A one-dimensional cluster A₃B with contact forces

The real line holds three bosons A of mass 1 and one particle B of mass 9. H = Σpᵢ²/2mᵢ + Σgᵢⱼδ(xᵢ − xⱼ) over six pairs (ħ = 1), where g(AA) = 1 and g(AB) = −2. Is A₃B stable, and where is the bottom E of its spectrum?

Decimal bounds, including those on the margin of stability, are rounded outwards (lower ones down, upper ones up). Percentages come from the printed bounds.

A pair of reduced mass μ has the cusp exp(−κ|x|), with κ = −μg: κ(AA) = −1 × 1/2 = −1/2 and κ(AB) = 2 × 9/10 = 9/5. So AB is bound at −½ × 9/5 × 2 = −9/5.

Hall–Post: the internal kinetic energy is the sum of the pairs' relative ones with weights (mᵢ + mⱼ)/12, and each weight divides that pair's energy. Dropping the AA repulsion leaves E ≥ −3 × (9/5)/(5/6) = −162/25 = −6.4800.

Barta: E is at least the least Hψ/ψ of any positive ψ. The product ψ of the six cusps cancels every δ, and decays in each gap at the rate a = Σκ of the pairs spanning it. With vᵢ = −∂ᵢ ln ψ/mᵢ, the two orderings up to reflection have
ordering | a | v | Hψ/ψ = −Σ½mv² | probability
AAAB | 4/5, 13/5, 27/5 | −4/5, −9/5, −14/5, 3/5 | −8/25 − 81/50 − 98/25 − 81/50 = −187/25 | 4/31
AABA | 4/5, 13/5, 4/5 | −4/5, −9/5, 1/5, 4/5 | −8/25 − 81/50 − 9/50 − 8/25 = −61/25 | 27/31
The least value, in AAAB, proves E ≥ −187/25 = −7.4800. The probabilities go as 1/Πa, and averaging gives E ≤ −479/155 ≤ −3.0903.

The v need not be a gradient. Squaring ∂ᵢ + mᵢvᵢ proves E ≥ −max Σ½mv² whenever the separation speeds of two neighbours, before and after their exchange, add up to at least −2g: −2 for AA and 4 for AB. The optimum rounds to this, with v reversed and negated in mirror images.
ordering | v | Σ½mv²
AAAB | −0.12, −1.12, −2.12, 0.38 | 3.5314
AABA | −0.88, −1.88, 0.12, 1.62 | 3.5314
In AABA, for instance, AA has 2 × (−1) = −2, AB has 2 + 2 = 4 with ABAA and BA has 1.5 + 2.5 = 4 with AAAB. Hence E ≥ −3.5314.

For an upper bound, let the rate in a gap depend freely on the two groups that it separates: a = 1.1 for A–A₂B, 4.8 for B–A₃ and 2.8 for A₂–AB.
ordering | probability | v | Σ½mv² | contacts Σga
AAAB | 0.1864 | −1.1, −1.7, −2, 8/15 | 5.330 | 1.1 + 2.8 − 9.6 = −5.7
AABA | 0.8136 | −1.1, −1.7, 17/90, 1.1 | 2.816 | 1.1 − 5.6 − 2.2 = −6.7
The unrounded entries give E ≤ −3.2292, and sums of 3, 8 and 24 such functions, with identical particles told apart and then symmetrized, give −3.2904, −3.3175 and −3.3237 (1.5 s).

Against E ≤ −3.3237, relative gaps are 95% for Hall–Post, 125% for Barta and 6.2% for the unrounded v, whose bound is −3.5313 (7 ms). Dropping the AA repulsion lowers that to −5.426. Uncertified, the optimum's multipliers (and the trial state) give probability 0.675 (0.770) to AABA and 0.325 (0.230) to AAAB, while ⟨δ⟩ is 0.35 (0.49) for AA and 1.35 (1.35) for AB.

The same bound on the fragments gives thresholds of at least −2.8959 for A + A₂B, −9/5 for A₂ + AB and 0 for B + A₃. So A₃B is stable, by at least 0.4278, or about 13% of |E|.